Bounds on the lowest ²B₂ and ⁴B₂ levels of He₃³⁺ beside a charge −1/2 (centred triangle, R = 1.25 bohr)

Three electrons move in the continuum around fixed point charges: He(2), He(3) and X form an equilateral triangle, at a distance R from He(1) at its centre, where R = 1.25. In atomic units Ĥ = h₁ + h₂ + h₃ + 1/r₁₂ + 1/r₁₃ + 1/r₂₃, with h = −∇²/2 − 2/r_He(1) − 2/r_He(2) − 2/r_He(3) + (1/2)/r_X. Energies omit the Coulomb energy among the centres, −1/1.25 + 2·4/1.25 − 2·1/2.165 + 4/2.165 ≈ 6.524. The point group is C2v, with He(1) at (0, 0, 0.29), He(2) at (0, 1.08, −0.34), He(3) at (0, −1.08, −0.34) and X at (0, 0, 1.54). In each of the sectors ²B₂ (transforming like y) and ⁴B₂, the levels are E₀ ≤ E₁ ≤ …, with each multiplet counted once. Enclose E₀.

Bounds are rounded outwards (lower ones and ρ down, upper ones up). Percentage gaps come from the printed numbers.

The simplest bound drops the negative charge, which only repels the electrons, and unites the other centres. With the hydrogen-like g_A = −∇²/2 − 6/r_A, h ≥ (1/3)g_He(1) + (1/3)g_He(2) + (1/3)g_He(3), so dropping the electrons' own repulsion and filling each g's shells gives at least −40.5 for doublets (1s² 2s) and −27 for quartets (1s 2s 2p). The states of h below −0.75 are counted by the eigenvalues above 1 of its Birman–Schwinger kernel. Expanding that in 2024 Sturmians, with a bound on the rest, shows that eigenvalue number 30 is at most 0.983, so there are only 29: 12×a₁ + 7×b₂ + 7×b₁ + 3×a₂. Gaussian orbitals |i⟩ approximate those, and 5×a₁ + 3×b₂ + 3×b₁ + a₂ more allow for correlation. Bounds on their residuals prove h ≥ Σ eᵢ|i⟩⟨i| − 0.75(1 − P), where P projects on all 41. These are the main ones used below, with their radius about the centre of |charge|, their mean inverse distance from each kind of centre (which shows where they sit) and their e:

orbital | √⟨r²⟩ | ⟨1/r_He(1)⟩ | ⟨1/r_He(2)⟩ | ⟨1/r_X⟩ | e
1a₁ | 0.910 | 1.72 | 1.02 | 0.63 | −5.121
1b₂ | 1.30 | 0.83 | 1.36 | 0.48 | −4.112
2a₁ | 1.29 | 1.42 | 1.08 | 0.60 | −3.338
1b₁ | 1.54 | 0.80 | 0.66 | 0.50 | −2.504
3a₁ | 1.6 | 0.72 | 0.74 | 0.49 | −2.317
4a₁ | 2.2 | 0.57 | 0.56 | 0.47 | −1.902
2b₂ | 2.0 | 0.64 | 0.62 | 0.51 | −1.769
1a₂ | 2.1 | 0.55 | 0.59 | 0.41 | −1.715
3b₂ | 2.7 | 0.45 | 0.53 | 0.36 | −1.619
5a₁ | 2.6 | 0.57 | 0.47 | 0.37 | −1.491

Without repulsion a configuration has its bare energy, the sum of its e. Bazley's projection restores part of the repulsion: by Cauchy–Schwarz, 1/r₁₂ is at least the operator that is (Q r₁₂ Q)⁻¹ on a set Q of orbital pairs and 0 elsewhere. One use of it is to split Ĥ into pairs, as half the sum of hᵢ + hⱼ + 2/rᵢⱼ. Each term is then above −8.017 (³B₂) as a triplet and −8.421 (¹A₁) as a singlet. That gives (3/4)(−8.017 − 8.421) ≥ −12.329 for doublets, which have on average 3/2 pairs of each kind, and (3/2)(−8.017) ≥ −12.026 for quartets, whose three pairs are all triplets. With the three projected repulsions kept together, a state with an electron outside P is only known to lie above the other two electrons' bound plus that electron's −0.75. That is a ceiling on the bounds, at −9.257 − 0.75 = −10.007 for doublets and −8.607 − 0.75 = −9.357 for quartets. With all pairs in Q, the sectors with the lowest bounds are:

sector | lowest configuration | bare | configurations | E₀ ≥
²B₂ | (1a₁)² 1b₂ | −5.121 − 5.121 − 4.112 = −14.354 | 5740 | −11.952
²A₁ | (1a₁)² 2a₁ | −5.121 − 5.121 − 3.338 = −13.580 | 6104 | −11.251
²B₁ | (1a₁)² 1b₁ | −5.121 − 5.121 − 2.504 = −12.746 | 5740 | −10.528
²A₂ | (1a₁)² 1a₂ | −5.121 − 5.121 − 1.715 = −11.957 | 5376 | −10.037
⁴B₂ | 1a₁ 1b₂ 2a₁ | −5.121 − 4.112 − 3.338 = −12.571 | 2670 | −10.677
⁴A₂ | 1a₁ 1b₂ 1b₁ | −5.121 − 4.112 − 2.504 = −11.737 | 2608 | −9.937
⁴A₁ | 1a₁ 1b₂ 2b₂ | −5.121 − 4.112 − 1.769 = −11.002 | 2712 | −9.443
⁴B₁ | 1a₁ 2a₁ 1b₁ | −5.121 − 3.338 − 2.504 = −10.963 | 2670 | −9.393

The next bare energies in ²B₂ are 1a₁ 1b₂ 2a₁ at −12.571, (1a₁)² 2b₂ at −12.011 and (1a₁)² 3b₂ at −11.861. The next bare energies in ⁴B₂ are 1a₁ 1b₂ 3a₁ at −11.550, 1a₁ 1b₂ 4a₁ at −11.135 and 1a₁ 1b₂ 5a₁ at −10.724. With Q limited to pairs of the lowest orbitals (42 s in all), the ceiling and the first two levels' bounds are:

orbitals | ²B₂ ceiling | E₀ ≥ | E₁ ≥ | ⁴B₂ ceiling | E₀ ≥ | E₁ ≥
2 | −10.110 | −12.168 | −11.999 | −9.410 | −11.999 | −10.978
3 | −10.079 | −12.116 | −11.099 | −9.395 | −10.963 | −10.810
4 | −10.076 | −12.113 | −11.096 | −9.395 | −10.963 | −10.810
6 | −10.061 | −12.083 | −11.081 | −9.386 | −10.795 | −10.128
9 | −10.058 | −12.059 | −10.408 | −9.378 | −10.769 | −10.120
13 | −10.053 | −12.054 | −10.397 | −9.378 | −10.761 | −9.844
29 | −10.047 | −12.037 | −10.369 | −9.373 | −10.744 | −9.826
35 | −10.026 | −11.992 | −10.313 | −9.364 | −10.704 | −9.794
41 | −10.007 | −11.952 | −10.260 | −9.357 | −10.677 | −9.777

For a normalized ψ of K symmetrized correlated Gaussians, λ = ⟨Ĥ⟩ is an upper bound and r = (Ĥ − λ)ψ is the residual. If λ < ρ ≤ E₁, then (Ĥ − E₀)(Ĥ − ρ) ≥ 0, which gives Temple's E₀ ≥ λ − ‖r‖²/(ρ − λ). Even with half its kinetic energy, h is certified to stay above −7.4. So with T the electrons' kinetic energy and any s > 0, Ĥ + c ≥ (T + s)/2 for c = 22.2 + s/2. Dividing the product by Ĥ + c discounts the residual's short wavelengths, and gives the weighted bound E₀ ≥ λ − μ(ρ + c)/(ρ − λ) for a certified μ ≥ 2⟨r|(T + s)⁻¹|r⟩. Both norms are rounded up far enough to cover the rounding of λ.

²B₂ has ρ = −10.26, s = 5 and c = 24.7:

K | λ | ‖r‖² | μ | Temple's bound | weighted bound | seconds
2 | −11.408 | 15.8 | 0.655 | −25.2 | −19.647 | 0.2
4 | −11.651 | 13.5 | 0.321 | −21.36 | −14.984 | 0.4
8 | −11.772 | 10.5 | 0.158 | −18.72 | −13.281 | 0.9
16 | −11.827 | 7.57 | 0.0675 | −16.66 | −12.450 | 2.4
32 | −11.853 | 4.58 | 0.0239 | −14.73 | −12.070 | 7.3
64 | −11.8618 | 2.58 | 0.00666 | −13.48 | −11.9219 | 25
128 | −11.8643 | 1.31 | 0.00166 | −12.681 | −11.8793 | 90

In the last row ρ − λ = 1.6043, so the weighted bound subtracts 0.00166·14.44/1.6043 ≤ 0.0150.

⁴B₂ has ρ = −9.777, s = 5 and c = 24.7:

K | λ | ‖r‖² | μ | Temple's bound | weighted bound | seconds
2 | −10.205 | 17.3 | 0.575 | −50.7 | −30.254 | 0.2
4 | −10.475 | 12.6 | 0.214 | −28.6 | −15.051 | 0.4
8 | −10.566 | 10.7 | 0.108 | −24.2 | −12.609 | 1.0
16 | −10.608 | 6.48 | 0.0403 | −18.41 | −11.332 | 2.4
32 | −10.625 | 3.23 | 0.0138 | −14.44 | −10.868 | 7.3
64 | −10.6305 | 2.04 | 0.00392 | −13.03 | −10.6991 | 27
128 | −10.6320 | 1.12 | 0.000939 | −11.95 | −10.6484 | 99

In the last row ρ − λ = 0.8550, so the weighted bound subtracts 0.000939·14.923/0.8550 ≤ 0.0164.

Here are the lower bounds together. In brackets is each one's gap to the best upper bound, relative to the ionization energy (the ion's ground energy, from a separate trial function, less this level's upper bound: −9.206 + 11.864 = 2.658 for ²B₂) and the mean electron repulsion (1.850 for ⁴B₂).

method | ²B₂ | ⁴B₂
united positive centres | −40.5 (1077%) | −27 (885%)
bare | −14.354 (94%) | −12.571 (105%)
pairs | −12.329 (17%) | −12.026 (75%)
Bazley, 41 orbitals | −11.952 (3.3%) | −10.677 (2.4%)
Temple | −12.681 (31%) | −11.95 (71%)
weighted | −11.8793 (0.56%) | −10.6484 (0.89%)
E₀ ∈ | [−11.8793, −11.8643] | [−10.6484, −10.6320]

⁴B₂ − ²B₂ is in [1.2159, 1.2473], and the first row whose bound on ⁴B₂ proves that order is "Bazley, 41 orbitals". The lowest doublet is ²B₂, as the same methods give ²A₁ ≥ −11.251, ²B₁ ≥ −10.528 and ²A₂ ≥ −10.037. The lowest quartet is ⁴B₂, as the same methods give ⁴A₂ ≥ −9.937, ⁴A₁ ≥ −9.443 and ⁴B₁ ≥ −9.393. The last trial functions have these means, which are not bounds (Σ runs over the electrons or their pairs, and equivalent centres are averaged):

state | kinetic energy | r₁₂ | Σ1/rᵢⱼ | Σ1/r_He(1) | Σ1/r_He(2) | Σ1/r_X
²B₂ | 6.100 | 1.65 | 2.281 | 3.783 | 3.379 | 1.676
⁴B₂ | 7.632 | 1.88 | 1.850 | 3.772 | 3.353 | 1.687